Where Temple's bound loses for ¹Σ⁺, ³Σ⁺, ³Π and ¹Π in LiHe³⁺ at R = 1 bohr

Two electrons move in the continuum around fixed nuclei: Li and He are a distance R apart, where R = 1. In atomic units Ĥ = h₁ + h₂ + 1/r₁₂, with h = −∇²/2 − 3/r_Li − 2/r_He. Energies omit the nuclear repulsion, 6/1 = 6. The point group is C∞v, of whose rotations about the z axis only multiples of 45° are used to sort the states. In each of the sectors ¹Σ⁺ (totally symmetric), ³Σ⁺, ³Π (transforming like x) and ¹Π, the levels are E₀ ≤ E₁ ≤ …, with each multiplet counted once. How is a trial function's residual spread over kinetic energy, and what does weighting it gain?

Bounds are rounded outwards (lower ones and ρ down, upper ones up), and gaps and percentages come from the printed numbers. Gaps, w and w·m are rounded up, and shares of ‖r‖² down.

Certified lower bounds on the levels of h include −6.653 (1σ), −4.098 (2σ), −2.567 (1π), −2.177 (3σ), −1.566 (4σ), −1.425 (2π) and −1.221 (3π). Their sums bound the levels of Ĥ, as the repulsion is positive. Bazley's projection, 1/r₁₂ ≥ (Q r₁₂ Q)⁻¹ with Q spanned by the pairs of 46 orbitals, restores part of it:

sector | some low configurations without repulsion | Bazley's E₀ ≥ | Bazley's E₁ ≥
¹Σ⁺ | (1σ)² −13.306, 1σ 2σ −10.751, 1σ 3σ −8.830 | −11.750 | −9.497
³Σ⁺ | 1σ 2σ −10.751, 1σ 3σ −8.830, 1σ 4σ −8.219 | −9.874 | −8.209
³Π | 1σ 1π −9.220, 1σ 2π −8.078, 1σ 3π −7.874 | −8.448 | −7.579
¹Π | 1σ 1π −9.220, 1σ 2π −8.078, 1σ 3π −7.874 | −8.355 | −7.572

For a normalized ψ of K symmetrized correlated Gaussians, λ = ⟨Ĥ⟩ is an upper bound and r = (Ĥ − λ)ψ is the residual. If λ < ρ ≤ E₁, then (Ĥ − E₀)(Ĥ − ρ) ≥ 0, which gives Temple's E₀ ≥ λ − ‖r‖²/(ρ − λ). Even with half its kinetic energy, h is certified to stay above −11.4. So with T the electrons' kinetic energy and any s > 0, Ĥ + c ≥ (T + s)/2 for c = 22.8 + s/2. Dividing the product by Ĥ + c discounts the residual's short wavelengths, and gives the weighted bound E₀ ≥ λ − μ(ρ + c)/(ρ − λ) for a certified μ ≥ 2⟨r|(T + s)⁻¹|r⟩. Both norms are rounded up far enough to cover the rounding of λ.

Both norms come from m(t) = ⟨r|exp(−tT)|r⟩, in which kinetic energies above about 1/t are damped: ‖r‖² = m(0), and μ must be at least 2∫exp(−st)m(t)dt over t > 0. That integrand is convex, so trapezoids overestimate it, and any μ ≥ Σ w·m will do. The weight w is exp(−st) times the lengths of the intervals beside t, with 2/s for the unbounded one. Each sector's first table has m for several bases, and that sum for the largest, all rounded up. Its second compares some smaller bases' gaps with their error, estimated by the height δ of their λ above the best one.

¹Σ⁺ has ρ = −9.497, s = 5 and c = 25.3:

t | m, K = 16 | m, K = 64 | m, K = 256 | w | w·m
0 | 9.14 | 1.62 | 0.326 | 2.00×10⁻⁷ | 6.52×10⁻⁸
2×10⁻⁷ | not computed | not computed | 0.0520 | 1.00×10⁻⁶ | 5.20×10⁻⁸
1×10⁻⁶ | not computed | not computed | 0.00950 | 4.80×10⁻⁶ | 4.56×10⁻⁸
5×10⁻⁶ | not computed | 0.347 | 0.00231 | 1.90×10⁻⁵ | 4.39×10⁻⁸
2×10⁻⁵ | not computed | 0.150 | 0.000799 | 9.50×10⁻⁵ | 7.60×10⁻⁸
0.0001 | 2.85 | 0.0468 | 0.000282 | 0.000480 | 1.36×10⁻⁷
0.0005 | 1.19 | 0.0131 | 9.63×10⁻⁵ | 0.00190 | 1.83×10⁻⁷
0.002 | 0.447 | 0.00433 | 3.50×10⁻⁵ | 0.00941 | 3.30×10⁻⁷
0.01 | 0.102 | 0.00103 | 7.95×10⁻⁶ | 0.0457 | 3.64×10⁻⁷
0.05 | 0.0205 | 0.000150 | 8.92×10⁻⁷ | 0.148 | 1.33×10⁻⁷
0.2 | 0.00293 | 1.68×10⁻⁵ | 7.84×10⁻⁸ | 0.203 | 1.60×10⁻⁸

The sum is at most 1.45×10⁻⁶. With μ = 1.45×10⁻⁶ and λ = −11.6743707 the gap is 1.45×10⁻⁶·15.803/2.1773707 ≤ 0.0000106, against Temple's 0.326/2.1773707 ≤ 0.150. So E₀ ∈ [−11.6743813, −11.6743707].

K | λ | δ | ‖r‖² | μ | Temple gap/δ | weighted gap/δ
1 | −10.711 | 0.963 | 39.8 | 1.47 | 34 | 20
2 | −11.298 | 0.376 | 35.9 | 0.574 | 53 | 13
4 | −11.543 | 0.131 | 25.9 | 0.228 | 97 | 13
8 | −11.639 | 0.0354 | 18.1 | 0.0797 | 239 | 17

³Σ⁺ has ρ = −8.209, s = 5 and c = 25.3:

t | m, K = 16 | m, K = 64 | m, K = 256 | w | w·m
0 | 10.3 | 1.81 | 0.297 | 1.00×10⁻⁶ | 2.97×10⁻⁷
1×10⁻⁶ | not computed | not computed | 0.0146 | 5.00×10⁻⁶ | 7.30×10⁻⁸
5×10⁻⁶ | not computed | not computed | 0.00424 | 1.90×10⁻⁵ | 8.06×10⁻⁸
2×10⁻⁵ | not computed | 0.207 | 0.00159 | 9.50×10⁻⁵ | 1.52×10⁻⁷
0.0001 | 4.21 | 0.0582 | 0.000526 | 0.000480 | 2.53×10⁻⁷
0.0005 | 1.73 | 0.0153 | 0.000198 | 0.00190 | 3.77×10⁻⁷
0.002 | 0.595 | 0.00498 | 8.09×10⁻⁵ | 0.00941 | 7.62×10⁻⁷
0.01 | 0.127 | 0.00144 | 2.11×10⁻⁵ | 0.0457 | 9.65×10⁻⁷
0.05 | 0.0196 | 0.000223 | 2.89×10⁻⁶ | 0.148 | 4.28×10⁻⁷
0.2 | 0.00248 | 2.08×10⁻⁵ | 2.87×10⁻⁷ | 0.203 | 5.83×10⁻⁸

The sum is at most 3.45×10⁻⁶. With μ = 3.45×10⁻⁶ and λ = −9.8628384 the gap is 3.45×10⁻⁶·17.091/1.6538384 ≤ 0.0000357, against Temple's 0.297/1.6538384 ≤ 0.180. So E₀ ∈ [−9.8628741, −9.8628384].

K | λ | δ | ‖r‖² | μ | Temple gap/δ | weighted gap/δ
1 | −8.845 | 1.02 | 34.1 | 1.44 | 53 | 38
2 | −9.394 | 0.469 | 32.5 | 0.688 | 58 | 21
4 | −9.699 | 0.164 | 23.9 | 0.238 | 98 | 17
8 | −9.811 | 0.0518 | 19.8 | 0.104 | 239 | 21
32 | −9.8613 | 0.00154 | 4.56 | 0.00341 | 1792 | 23

³Π has ρ = −7.579, s = 5 and c = 25.3 (its Gaussians also reach ³Φ, which Bazley's bound puts above −7.253):

t | m, K = 16 | m, K = 64 | m, K = 256 | w | w·m
0 | 5.11 | 0.898 | 0.375 | 5.00×10⁻⁶ | 1.88×10⁻⁶
5×10⁻⁶ | not computed | not computed | 0.0126 | 2.00×10⁻⁵ | 2.52×10⁻⁷
2×10⁻⁵ | not computed | 0.0862 | 0.00417 | 9.50×10⁻⁵ | 3.97×10⁻⁷
0.0001 | 1.35 | 0.0324 | 0.00142 | 0.000480 | 6.82×10⁻⁷
0.0005 | 0.468 | 0.0117 | 0.000586 | 0.00190 | 1.12×10⁻⁶
0.002 | 0.202 | 0.00480 | 0.000278 | 0.00941 | 2.62×10⁻⁶
0.01 | 0.0703 | 0.00148 | 9.47×10⁻⁵ | 0.0457 | 4.33×10⁻⁶
0.05 | 0.0156 | 0.000302 | 2.05×10⁻⁵ | 0.148 | 3.04×10⁻⁶
0.2 | 0.00215 | 4.55×10⁻⁵ | 3.24×10⁻⁶ | 0.203 | 6.58×10⁻⁷

The sum is at most 1.50×10⁻⁵. With μ = 1.50×10⁻⁵ and λ = −8.439611 the gap is 1.50×10⁻⁵·17.721/0.860611 ≤ 0.000309, against Temple's 0.375/0.860611 ≤ 0.436. So E₀ ∈ [−8.439920, −8.439611].

K | λ | δ | ‖r‖² | μ | Temple gap/δ | weighted gap/δ
1 | −7.666 | 0.774 | 20.3 | 1.02 | 301 | 268
2 | −8.178 | 0.262 | 21.8 | 0.378 | 139 | 43
4 | −8.329 | 0.111 | 15.8 | 0.143 | 190 | 30
8 | −8.414 | 0.0256 | 9.88 | 0.0406 | 462 | 34

¹Π has ρ = −7.572, s = 5 and c = 25.3 (its Gaussians also reach ¹Φ, which Bazley's bound puts above −7.253):

t | m, K = 16 | m, K = 64 | m, K = 256 | w | w·m
0 | 5.75 | 1.19 | 0.284 | 5.00×10⁻⁶ | 1.42×10⁻⁶
5×10⁻⁶ | not computed | not computed | 0.00919 | 2.00×10⁻⁵ | 1.84×10⁻⁷
2×10⁻⁵ | not computed | 0.117 | 0.00395 | 9.50×10⁻⁵ | 3.76×10⁻⁷
0.0001 | 1.72 | 0.0402 | 0.00140 | 0.000480 | 6.72×10⁻⁷
0.0005 | 0.658 | 0.0132 | 0.000538 | 0.00190 | 1.03×10⁻⁶
0.002 | 0.285 | 0.00525 | 0.000237 | 0.00941 | 2.24×10⁻⁶
0.01 | 0.0753 | 0.00166 | 8.14×10⁻⁵ | 0.0457 | 3.72×10⁻⁶
0.05 | 0.0152 | 0.000356 | 1.60×10⁻⁵ | 0.148 | 2.37×10⁻⁶
0.2 | 0.00242 | 6.35×10⁻⁵ | 2.17×10⁻⁶ | 0.203 | 4.41×10⁻⁷

The sum is at most 1.25×10⁻⁵. With μ = 1.25×10⁻⁵ and λ = −8.333313 the gap is 1.25×10⁻⁵·17.728/0.761313 ≤ 0.000292, against Temple's 0.284/0.761313 ≤ 0.374. So E₀ ∈ [−8.333605, −8.333313].

K | λ | δ | ‖r‖² | μ | Temple gap/δ | weighted gap/δ
2 | −8.071 | 0.262 | 22.9 | 0.387 | 175 | 52
4 | −8.226 | 0.107 | 16.4 | 0.139 | 234 | 35
8 | −8.306 | 0.0273 | 10.4 | 0.0444 | 519 | 39

At most 2.72 m(t) of ‖r‖² can lie at kinetic energies T < 1/t, so the rest lies higher. That share is shown for the largest basis, using a lower bound on its ‖r‖². The table also gives the factors by which the error and the two norms fall as K grows, and the enclosure's width relative to the ionization energy (the ion's ground energy, from a separate trial function, less this level's upper bound: −6.651 + 11.674 = 5.023 for ¹Σ⁺, −6.651 + 9.862 = 3.211 for ³Σ⁺, −6.651 + 8.439 = 1.788 for ³Π, −6.651 + 8.333 = 1.682 for ¹Π).

sector | share of ‖r‖² | K | δ falls by | μ by | ‖r‖² by | width | seconds for the largest basis
¹Σ⁺ | 1 − 2.72·0.00950/0.325 ≥ 92% at T > 1000000 | 2 → 8 | 11 | 7.2 | 2.0 | 0.00021% | 20
³Σ⁺ | 1 − 2.72·0.0146/0.296 ≥ 86% at T > 1000000 | 4 → 32 | 106 | 70 | 5.2 | 0.0011% | 19
³Π | 1 − 2.72·0.0126/0.373 ≥ 90% at T > 200000 | 2 → 8 | 10 | 9.3 | 2.2 | 0.017% | 27
¹Π | 1 − 2.72·0.00919/0.282 ≥ 91% at T > 200000 | 2 → 8 | 9.6 | 8.7 | 2.2 | 0.017% | 31